Is ClCP linear or bent?

Let ρ be the departure of the Cl–C–P angle of ClCP from 180°, in radians, and model the bend as motion in a whole plane with radius ρ. In cm⁻¹,

H = −2.57∇² + V, V = 9235ρ² + 519ρ⁴.

V was fitted to CCSD(T)/def2-TZVPP energies along a relaxed scan to ρ = 0.8 (rms error 0.6 cm⁻¹), and K = 2.57 comes from the mass-weighted length of that path's inner part; the rounded numbers define H. Its levels E(n, ℓ) have n radial nodes and angular momentum ℓ. Bound γ = 1 − 4[E(0,1) − E(0,0)]/[E(1,0) − E(0,0)], which is −1 for a harmonic linear molecule and +1 for a rigidly bent one. All claims are about this model, not about experiment.

Bounds, including derived ones, are rounded outwards (lower ones down, upper ones up). Slacks come from the printed numbers.

V is lowest at 180°, with harmonic quantum 2√(2.57·9235) = 308.1. Put t = ρ². The uncertainty relation in sector ℓ is ⟨−∇²⟩⟨t⟩ ≥ (ℓ + 1)², so a line under V(t) gives a bound. V exceeds its tangent at t = b by 519(t − b)². For ℓ = 0, b = 0.02 gives −0.208 + 2√(2.57·9255.76), so E(0,0) ≥ 308.25. For ℓ = 1, b = 0.03 gives −0.467 + 4√(2.57·9266.14), so E(0,1) ≥ 616.80. For ℓ = 2, b = 0.05 gives −1.298 + 6√(2.57·9286.9), so E(0,2) ≥ 925.64.

From above, the radial function ρ^p exp(−kt) has ⟨tʲ⟩ = (p + 1)…(p + j)/(2k)ʲ and kinetic energy 2Kk(1 + ℓ²/p), or 2Kk at ℓ = 0. For ℓ = 0, p = 0 and k = 30 give kinetic energy 154.20000 and ⟨V⟩ = 153.91667 + 0.28833, so E(0,0) ≤ 308.4050. For ℓ = 1, p = 1 and k = 30.1 give kinetic energy 309.42800 and ⟨V⟩ = 306.81063 + 0.85926, so E(0,1) ≤ 617.0979. For ℓ = 2, p = 2 and k = 30.1 give kinetic energy 464.14200 and ⟨V⟩ = 460.21595 + 1.71852, so E(0,2) ≤ 926.0765.

Barta's bound, the least local energy Hψ/ψ of a nodeless radial function, can follow the shape of V. The function exp(−37.0804t)(1 + 0.118t)^60 has local energy

(308.404 + 72.7133t + 4.93115t² + 54.2627t³ + 7.22656t⁴)/(1 + 0.118t)²,

which dips to 308.40337 at t = 0.017. The table gives its minimum, checked by Sturm's theorem, and each bound's slack, which is its distance to the opposite bound in the last row of the final table, relative to the zero-point energy 308.4.

ℓ | Barta's function | bound | slack | slack of the tangent | slack from above
0 | exp(−37.0804t)(1 + 0.118t)^60 | 308.4033 | 0.00049% | 0.050% | 6.8×10⁻⁵%
1 | ρ exp(−31.139t)(1 + 0.75t)^1.5 | 617.084 | 0.0042% | 0.096% | 0.00028%
2 | ρ² exp(−31.6792t)(1 + 0.516t)^3.2 | 926.060 | 0.0052% | 0.14% | 0.00018%

E(1,0) has a node, so Barta's bound does not reach it. Write V = −2.842044 + 9311.812ρ² + 519(ρ² − 0.074)², and replace the square of R = ρ² − 0.074 by RPR ≤ R², where P projects on N states of the oscillator in front, as Bazley and Fox do. That lowers every level and leaves a finite matrix. With Ritz values from above, in N + 1 states:

N | E(0,0) | E(0,1) | E(0,2) | E(1,0) | γ | time
1 | [308.26, 308.41] | [616.81, 617.10] | [925.64, 926.08] | [925.48, 926.37] | [−1.0020, −0.9957] | 10 ms
2 | [308.40479, 308.40480] | [617.09704, 617.09705] | [926.07594, 926.07595] | [925.79, 926.37] | [−1.0000, −0.9981] | 10 ms
3 | [308.40479, 308.40480] | [617.09704, 617.09705] | [926.07594, 926.07595] | [926.36299, 926.36301] | [−0.998144, −0.998143] | 30 ms

So in this model ClCP is close to the linear limit. E(1,0) − E(0,2), which is zero for an oscillator, lies in [0.28704, 0.28707]; first order in 519ρ⁴ gives 2·519·2.57/9235 = 0.289.

Gaps and ratios use the printed bounds unless stated. Intermediate decimals and uncertified values are each rounded from full precision. The verdict uses the row N = 3.